The ground-state spin of Cr₁₃ as an elongated hexagonal pyramid

All 13 sites are Cr³⁺ (s = 3/2). H = Σ J Sᵢ·Sⱼ over 24 bonds (model values, cm⁻¹):
J = 10 on 1–7, 1–13, 2–8, 2–13, 3–9, 3–13, 4–10, 4–13, 5–11, 5–13, 6–12, 6–13
J = 4 on 1–2, 1–6, 2–3, 3–4, 4–5, 5–6, 7–8, 7–12, 8–9, 9–10, 10–11, 11–12
Without diagonalizing, which total spin from 1/2 to 39/2 has the least energy E(S)? M is the total Sᶻ.

Bounds, including those in the coupled state's steps, are rounded outwards (lower ones down, upper ones up). Differences and the percentage come from the printed bounds.

Lieb–Mattis fails on the loop 1–2–13–1, with its 3 antiferromagnetic bonds. A best collinear state turns 2, 4, 6, 7, 9, 11 down and frustrates 1–13, 3–13, 5–13, for an energy −378 + 2×67.5 = −243 and |M| = 3/2.

S(A) sums the spins on the sites A, and a ⊗ b → c gives the sizes of two spins and of their sum. In a coupled state Sᵢ acts as gᵢS(A) (projection theorem), with g = 1 at first. Joining A to B adds the energy K times the product S(A)·S(B), where K = Σ J gᵢgⱼ over the bonds between them:
  Align S(1,3,5) to 9/2: g = 1/3.
  Align S(4,9,11) to 9/2: g = 1/3.
  Align S(6,7) to 3: g = 1/2.
  S(4,9,11) with S₁₀, 9/2 ⊗ 3/2 → 3: product (12 − 24.75 − 3.75)/2 = −8.25, K = 10×(1/3) + 2×4×(1/3) = 6, energy −49.5; g scales by (24.75 − 8.25)/12 = 11/8 and −3/8.
  S(4,9,10,11) with S(6,7), 3 ⊗ 3 → 6: product (42 − 12 − 12)/2 = 9, K = 0, energy 0; g scales by 1/2 and 1/2.
  S(1,3,5) with S₁₃, 9/2 ⊗ 3/2 → 4: product (20 − 24.75 − 3.75)/2 = −4.25, K = 3×10×(1/3) = 10, energy −42.5; g scales by (24.75 − 4.25)/20 = 41/40 and −1/40.
  S(1,3,5,13) with S₈, 4 ⊗ 3/2 → 11/2: product (35.75 − 20 − 3.75)/2 = 6, K = 0, energy 0; g scales by (20 + 6)/35.75 = 8/11 and 3/11.
  S(4,6,7,9,10,11) with S₁₂, 6 ⊗ 3/2 → 9/2: product (24.75 − 42 − 3.75)/2 = −10.5, K = 10×(1/4) + 4×(1/4) + 4×(11/48) = 53/12, energy −46.375; g scales by (42 − 10.5)/24.75 = 14/11 and −3/11.
  S₂ with S(4,6,7,9,10,11,12), 3/2 ⊗ 9/2 → 6: product (42 − 3.75 − 24.75)/2 = 6.75, K = 0, energy 0; g scales by (3.75 + 6.75)/42 = 1/4 and 3/4.
  S(1,3,5,8,13) with S(2,4,6,7,9,10,11,12), 11/2 ⊗ 6 → 1/2: product (0.75 − 35.75 − 42)/2 = −38.5, K > 4.13846, energy < −159.330.
So min E ≤ −49.5 − 42.5 − 46.375 − 159.330 < −297.70, with S = 1/2. A matrix-product state certifies E(1/2) ≤ −337.86. Any sector with a lower bound above that is out.

Split H − 31.5M into solvable pieces and their symmetry images, whose minima add up to a lower bound. M′ is a piece's own M:
  9 S₁·S₇ − 18M′ is least at 3/2 ⊗ 3/2 → 1: 9×(−2.75) − 18×1 = −42.75; likewise S₂·S₈, S₃·S₉, S₄·S₁₀, S₅·S₁₁ and S₆·S₁₂
  3.5 S₇·S₈ − 5.25M′ is least at 3/2 ⊗ 3/2 → 1: 3.5×(−2.75) − 5.25×1 = −14.875; likewise S₇·S₁₂, S₈·S₉, S₉·S₁₀, S₁₀·S₁₁ and S₁₁·S₁₂
  3 S₁₃·S(1…6) is least at 3/2 ⊗ 9 → 15/2: 3×(−15) = −45
  1.75 S(1,2,13)² − 5.25M′ is least at spin 1/2: 1.75×0.75 − 5.25×(1/2) = −1.3125; likewise S(1,6,13)², S(2,3,13)², S(3,4,13)², S(4,5,13)² and S(5,6,13)²
  0.5 S(1,8)·S(2,7) − 1.5M′ is least at 3 ⊗ 3 → 2: 0.5×(−9) − 1.5×2 = −7.5 [6 images]
Bonds in several pieces get their full J: 3.5 + 0.5 = 4 on 1–2, 7–8; 9 + 2×0.5 = 10 on 1–7; 2×3.5 + 3 = 10 on 1–13 (and bonds equivalent by symmetry). The pieces' fields total 18 + 2×5.25 + 2×1.5 = 31.5 on 1…12; 6×5.25 = 31.5 on 13. Subtract the squares' s(s+1) terms, 118.125. The sum is −6×42.75 − 6×14.875 − 45 − 6×1.3125 − 6×7.5 − 118.125 = −561.75, so at M = S, E(S) ≥ −561.75 + 31.5S. That reaches −337.86 at S ≈ 7.11, and excludes S ≥ 15/2.

A moment bound minimizes ⟨H⟩ requiring only ⟨O†O⟩ ≥ 0 for spin polynomials O of a given degree (at degree 3, scalars and vectors on connected sites), and that S² acts as S(S+1) in the moments used. Optimality adds two facts about a sector's lowest state: ⟨[H, Sᵢ·Sⱼ×Sₖ]⟩ = 0, and ⟨[O, [H, O]]⟩ ≥ 0 for O = Σ c Sᵢ·Sⱼ. Certified bounds on E(S) (costs are for S = 1/2), with a dash where one wasn't run:
S | multiplets | degree 1 (12 moments, <0.1 s) ≥ | degree 2 (322, 0.4 s) ≥ | + optimality (322, 0.4 s) ≥ | + degree 3 (1966, 6 s) ≥ | trial ≤
1/2 | 369,512 | −454.81 | −344.88 | −343.67 | −339.64 | −337.86
3/2 | 679,172 | −453.83 | −342.14 | −340.71 | −336.25 | −334.22
5/2 | 884,520 | −449.50 | −335.82 | – | – | –
7/2 | 966,602 | −441.98 | −326.17 | – | – | –
9/2 | 933,712 | −431.29 | −313.23 | – | – | –
11/2 | 815,112 | −417.45 | −297.03 | – | – | –
13/2 | 649,936 | −400.48 | −277.61 | – | – | –
The spins not listed are already excluded.

Degree 1 removes none; degree 2 removes S = 5/2 to 13/2; optimality removes none; degree 3 removes S = 3/2. E(1/2) is enclosed to 1.78 cm⁻¹ (0.53% of 337.86). So the ground state has S = 1/2, and not the collinear 3/2. The lowest level of another spin lies between −336.25 + 337.86 = 1.61 and −334.22 + 339.64 = 5.42 cm⁻¹ higher.

Uncertified, symmetrized ⟨Sᵢ·Sⱼ⟩ at S = 1/2 in the last relaxation (trial state in brackets), for one bond of each symmetry class: −1.33 (−1.33) on 1–2, −3.05 (−3.02) on 1–7, −1.24 (−1.23) on 1–13, −2.09 (−2.12) on 7–8.